Lehmann's bounds on three ¹A′ levels of BeHeH⁵⁺ (isosceles triangle with apex angle 120°, R = 2 bohr)

Two electrons move in the continuum around fixed nuclei: Be and He are each a distance R from H, at an angle of 120°, where R = 2. In atomic units Ĥ = h₁ + h₂ + 1/r₁₂, with h = −∇²/2 − 4/r_Be − 1/r_H − 2/r_He. Energies omit the nuclear repulsion, 2/2 + 4/2 + 8/3.464 ≈ 5.309. The point group is Cs, with Be at (1.25, 0, 0), H at (−0.59, −0.79, 0) and He at (−2.20, 0.40, 0). In the sector ¹A′ (totally symmetric), the levels are E₀ ≤ E₁ ≤ …, with each multiplet counted once. Enclose the lowest few together.

Energy bounds are rounded outwards (lower ones and ρ down, upper ones up), and certified gaps are rounded up. Heights above E₀ and their percentages come from the printed bounds.

The states of h below −1.34 are counted by the eigenvalues above 1 of its Birman–Schwinger kernel. Expanding that in 1950 Sturmians, with a bound on the rest, shows that eigenvalue number 22 is at most 0.98, so there are only 21: 15×a′ + 6×a″. Gaussian orbitals |i⟩ approximate those, and 7×a′ + 2×a″ more allow for correlation. Bounds on their residuals prove h ≥ Σ eᵢ|i⟩⟨i| − 1.34(1 − P), where P projects on all 30. These are the main ones used below, with their radius about the centre of charge, their mean inverse distance from each kind of centre (which shows where they sit) and their e:

orbital | √⟨r²⟩ | ⟨1/r_Be⟩ | ⟨1/r_H⟩ | ⟨1/r_He⟩ | e
1a′ | 1.31 | 4.00 | 0.50 | 0.29 | −9.090
2a′ | 1.92 | 0.45 | 0.77 | 1.39 | −3.789
3a′ | 1.72 | 0.70 | 0.81 | 1.01 | −3.482
4a′ | 1.68 | 0.99 | 0.50 | 0.32 | −3.063
5a′ | 2.3 | 1.04 | 0.37 | 0.24 | −2.845
6a′ | 1.8 | 0.69 | 1.02 | 0.54 | −2.527
7a′ | 2.1 | 0.54 | 0.54 | 0.61 | −2.121

Without repulsion a configuration has its bare energy, the sum of its e. A state with an electron outside P is only known to lie above −9.090 − 1.34 = −10.430, a ceiling on every bound from these orbitals. Bazley's projection restores part of the repulsion: by Cauchy–Schwarz, 1/r₁₂ is at least the operator that is (Q r₁₂ Q)⁻¹ on a set Q of configurations and 0 elsewhere, so that replacement lowers every level.

Alone in Q, a configuration is lifted by 1/⟨r₁₂⟩, which is less than its true ⟨1/r₁₂⟩, while the others stay at their bare energies. The lowest few are:

sector | configuration | bare | ⟨r₁₂⟩ | bare + 1/⟨r₁₂⟩ | ⟨1/r₁₂⟩
¹A′ | (1a′)² | −9.090 − 9.090 = −18.180 | 0.5466 | −16.35 | 2.50
¹A′ | 1a′ 2a′ | −9.090 − 3.789 = −12.879 | 2.797 | −12.52 | 0.454
¹A′ | 1a′ 3a′ | −9.090 − 3.482 = −12.572 | 2.185 | −12.11 | 0.703
¹A′ | 1a′ 4a′ | −9.090 − 3.063 = −12.153 | 1.298 | −11.38 | 1.03
¹A′ | 1a′ 5a′ | −9.090 − 2.845 = −11.935 | 1.383 | −11.21 | 1.01
¹A′ | 1a′ 6a′ | −9.090 − 2.527 = −11.617 | 2.153 | −11.15 | 0.691
¹A′ | 1a′ 7a′ | −9.090 − 2.121 = −11.211 | 2.512 | −10.81 | 0.544

That projection supplies a ρ ≤ Eₙ. Take the lowest n Ritz functions ψ of K correlated Gaussians, with upper bounds λ and residuals r = (Ĥ − λ)ψ. If their matrix of (Ĥ − x)(Ĥ − ρ) has k negative eigenvalues, then at least k levels lie between x and ρ, so Eₙ₋ₖ > x. That is Lehmann's bound. Even with half its kinetic energy, h is certified to stay above −19.7. So with T the electrons' kinetic energy and any s > 0, Ĥ + c ≥ (T + s)/2 for c = 39.4 + s/2. Dividing the product by Ĥ + c gives a weighted bound, in which (ρ + c)μ takes the place of ‖r‖² when x is near λ, for a certified μ ≥ 2⟨r|(T + s)⁻¹|r⟩. For comparison, "one by one" estimates the gap from applying that to single functions from the top down, each taking as its ρ the better of the result for the level above and Bazley's bound on it.

¹A′ has 22·23/2 (a′⊗a′) + 8·9/2 (a″⊗a″) = 289 configurations. With Q made from the lowest orbitals:

orbitals | size of Q | E₀ ≥ | E₁ ≥ | E₂ ≥ | E₃ ≥
1 | 1 | −16.351 | −12.879 | −12.572 | −12.153
2 | 3 | −16.348 | −12.572 | −12.521 | −12.153
3 | 6 | −16.335 | −12.526 | −12.153 | −11.987
4 | 10 | −16.332 | −12.525 | −11.986 | −11.935
6 | 16 | −16.300 | −12.525 | −11.984 | −11.617
9 | 31 | −16.288 | −12.524 | −11.956 | −11.374
13 | 61 | −16.283 | −12.523 | −11.950 | −11.371
21 | 141 | −16.272 | −12.522 | −11.944 | −11.355
25 | 199 | −16.224 | −12.521 | −11.934 | −11.338
30 | 289 | −16.054 | −12.520 | −11.913 | −11.313

Take n = 3, ρ = −11.313, s = 10 and c = 44.4. In brackets is each Ritz value's gap to its weighted lower bound, with both rounded outwards:

K | λ₀ | λ₁ | λ₂ | seconds
12 | −15.739 (5.483) | −12.377 (5.250) | −11.768 (5.060) | 0.4
24 | −15.799 (0.290) | −12.484 (2.483) | −11.850 (1.637) | 0.8
48 | −15.813 (0.035) | −12.500 (0.169) | −11.878 (0.571) | 2.0
96 | −15.8147 (0.0031) | −12.502 (0.025) | −11.883 (0.071) | 6.9
192 | −15.81488 (0.00049) | −12.5031 (0.0024) | −11.8838 (0.0068) | 27
384 | −15.814903 (0.000073) | −12.50320 (0.00059) | −11.8839 (0.0016) | 92

At K = 384, the certified gaps compare with the estimates from the matrix's diagonal alone:

level | ‖r‖²/(ρ − λ) | unweighted gap | μ(ρ + c)/(ρ − λ) | weighted gap | one by one
E₀ | 1.40/4.501903 ≈ 0.31 | 0.32 | 9.88×10⁻⁶·33.087/4.501903 ≈ 7.3×10⁻⁵ | 0.000073 | 9.5×10⁻⁵
E₁ | 1.11/1.19020 ≈ 0.93 | 1.5 | 2.08×10⁻⁵·33.087/1.19020 ≈ 0.00058 | 0.00059 | 0.0011
E₂ | 1.18/0.5709 ≈ 2.1 | 1.6 | 2.60×10⁻⁵·33.087/0.5709 ≈ 0.0015 | 0.0016 | 0.0015

level | leading configurations (uncertified) | best enclosure | height above E₀
E₀ | (1a′)² 98% | [−15.814976, −15.814903] | —
E₁ | 1a′ 2a′ 88%, 1a′ 3a′ 11% | [−12.50379, −12.50320] | [3.311113, 3.311776] (±0.010%)
E₂ | 1a′ 3a′ 80%, 1a′ 2a′ 10% | [−11.8855, −11.8839] | [3.929403, 3.931076] (±0.021%)